The one-dimensional soft-Coulomb model of H₄

Four electrons on a continuous line repel by w(r) = 1/√(r² + 1), in atomic units. Fixed nuclei of charges 1, 1, 1 and 1 at x = −3, −1.5, 0 and 3 attract each with v(x) = −1/√((x + 3)² + 1) − 1/√((x + 1.5)² + 1) − 1/√(x² + 1) − 1/√((x − 3)² + 1). E is the lowest singlet, and E′ the second singlet. Nuclear repulsion is not included.

Bounds, including those on v, orbital energies and Onsager's cost, are rounded outwards (lower ones down, upper ones up). Gaps and the percentage recovered come from the printed numbers.

Cutting the line at ±21 with Neumann conditions can only lower E, and v ≥ −0.196 outside. With one, two, three or four electrons out there, their repulsion dropped and the rest bounded as below, the energy is at least −4.465 − 0.196 = −4.661, −3.556 − 2 × 0.196 = −3.948, −2.091 − 3 × 0.196 = −2.679 or −4 × 0.196 = −0.784. So a lower bound for |x| < 21 holds on the whole line, up to −4.661.

At the nuclei, v(−3) = −1 − 1/√3.25 − 1/√10 − 1/√37 = −2.035, v(−1.5) = −1/√3.25 − 1 − 1/√3.25 − 1/√21.25 = −2.326, v(0) = −1/√10 − 1/√3.25 − 1 − 1/√10 = −2.187 and v(3) = −1/√37 − 1/√21.25 − 1/√10 − 1 = −1.698. Inside the cuts, orbitals 1 to 6 have energies of at least −2.091, −1.669, −1.389, −1.089, −0.791, −0.606. Dropping w gives E ≥ −2 × 2.091 − 2 × 1.669 = −7.520.

Onsager: w is positive definite, so the four electrons with countercharges 0.9, 0.7, 0.9 and 0.9 at −3, −1.5, 0 and 3 have energy ≥ 0, self-terms included. In place of their repulsion, v becomes −0.1/√((x + 3)² + 1) − 0.3/√((x + 1.5)² + 1) − 0.1/√(x² + 1) − 0.1/√((x − 3)² + 1), at a cost of ½(4 + 0.9² + 0.7² + 0.9² + 0.9²)w(0) + 1.26w(1.5) + 1.62w(3) + 0.63w(4.5) + 0.81w(6) ≤ 4.942. The new levels inside the cuts give E ≥ −2 × 0.296 − 2 × 0.140 − 4.942 = −5.814, recovering 66% of w's effect (about 2.60).

A preliminary trial state gives E ≤ −4.91. Bazley's inequality w ≥ P[P(w + c)⁻¹P]⁻¹P − c holds for any projection P and shift c > 0. If P keeps the orbital products with energy under the cutoff −4.91 + 6c, all others stay at or above −4.91, and a finite matrix gives the bound. Projected singly, the pairs in the orbitals (1,1,2,2), even or odd under exchange, would trade means for harmonic means:
pair | number | ⟨w⟩ | 1/⟨1/(w + 0.05)⟩ − 0.05
(1,1) even | 1 | 0.687 | 0.605
(1,2) odd | 3 | 0.526 − 0.118 ≈ 0.408 | 0.360
(1,2) even | 1 | 0.526 + 0.118 ≈ 0.644 | 0.541
(2,2) even | 1 | 0.513 | 0.384
First order is about −7.520 + 0.687 + 3 × 0.408 + 0.644 + 0.513 ≈ −4.452. The cutoff −4.61 keeps 332 singlets and gives −4.931. The best trial state's main configurations in the first eight orbitals have these uncertified weights.
orbitals | energy | in that matrix's lowest state | in the best trial state
(1,1,2,2) | −2 × 2.091 − 2 × 1.669 = −7.520 | 0.3590 | 0.3549
(1,1,2,3) | −2 × 2.091 − 1.669 − 1.389 = −7.240 | 0.2707 | 0.2696
(1,1,2,4) | −2 × 2.091 − 1.669 − 1.089 = −6.940 | 0.1958 | 0.1951
(1,2,2,3) | −2.091 − 2 × 1.669 − 1.389 = −6.818 | 0.0582 | 0.0586
(1,2,3,3) | −2.091 − 1.669 − 2 × 1.389 = −6.538 | 0.0166 | 0.0175
(1,1,3,3) | −2 × 2.091 − 2 × 1.389 = −6.960 | 0.0155 | 0.0150
(1,1,2,6) | −2 × 2.091 − 1.669 − 0.606 = −6.457 | 0.0121 | 0.0121
all others | – | 0.0721 | 0.0772

Rayleigh–Ritz with walls at ±21 gives upper bounds, and gaps are relative to w's effect, 2.60.
c | cutoff | Neumann states | lower | upper | gap | time
0.05 | −4.61 | 332 | −4.931 | −4.919 | 0.46% | 0.20 s
0.2 | −3.71 | 1203 | −4.9248 | −4.9207 | 0.16% | 0.92 s
At the fixed cutoff −4.61, c = 0.0025 gives −4.9319, c = 0.025 gives −4.9312, c = 0.05 gives −4.9305 and c = 0.055 gives only the omitted states' −4.61 − 6 × 0.055 = −4.94. Altogether −4.9248 ≤ E ≤ −4.9207.

The same method encloses the other state.
state | bound without w (inside the cuts) | main orbitals and weight | lower | upper | minus E
second singlet | −7.240 | (1,1,3,3), 43% | −4.6896 | −4.6834 | [0.2311, 0.2414]

Moving the four nuclei gives:
spacings | nuclear repulsion | that plus E | E′ − E
0.5, 0.5, 2 | 3.6308 | [−2.3197, −2.3106] | [0.2134, 0.2835]
1, 1, 2.5 | 2.7245 | [−2.6857, −2.6784] | [0.2368, 0.2721]
1.5, 1.5, 3 | 2w(1.5) + 2w(3) + w(4.5) + w(6) = 2.12319 | [−2.8017, −2.7975] | [0.2311, 0.2414]
2, 2, 3.5 | 1.7227 | [−2.8109, −2.8049] | [0.1796, 0.1996]
3, 3, 4.5 | 1.2408 | [−2.7414, −2.7372] | [0.0726, 0.0834]
So along this path the total has a local minimum between (1.5, 1.5, 3) and (3, 3, 4.5).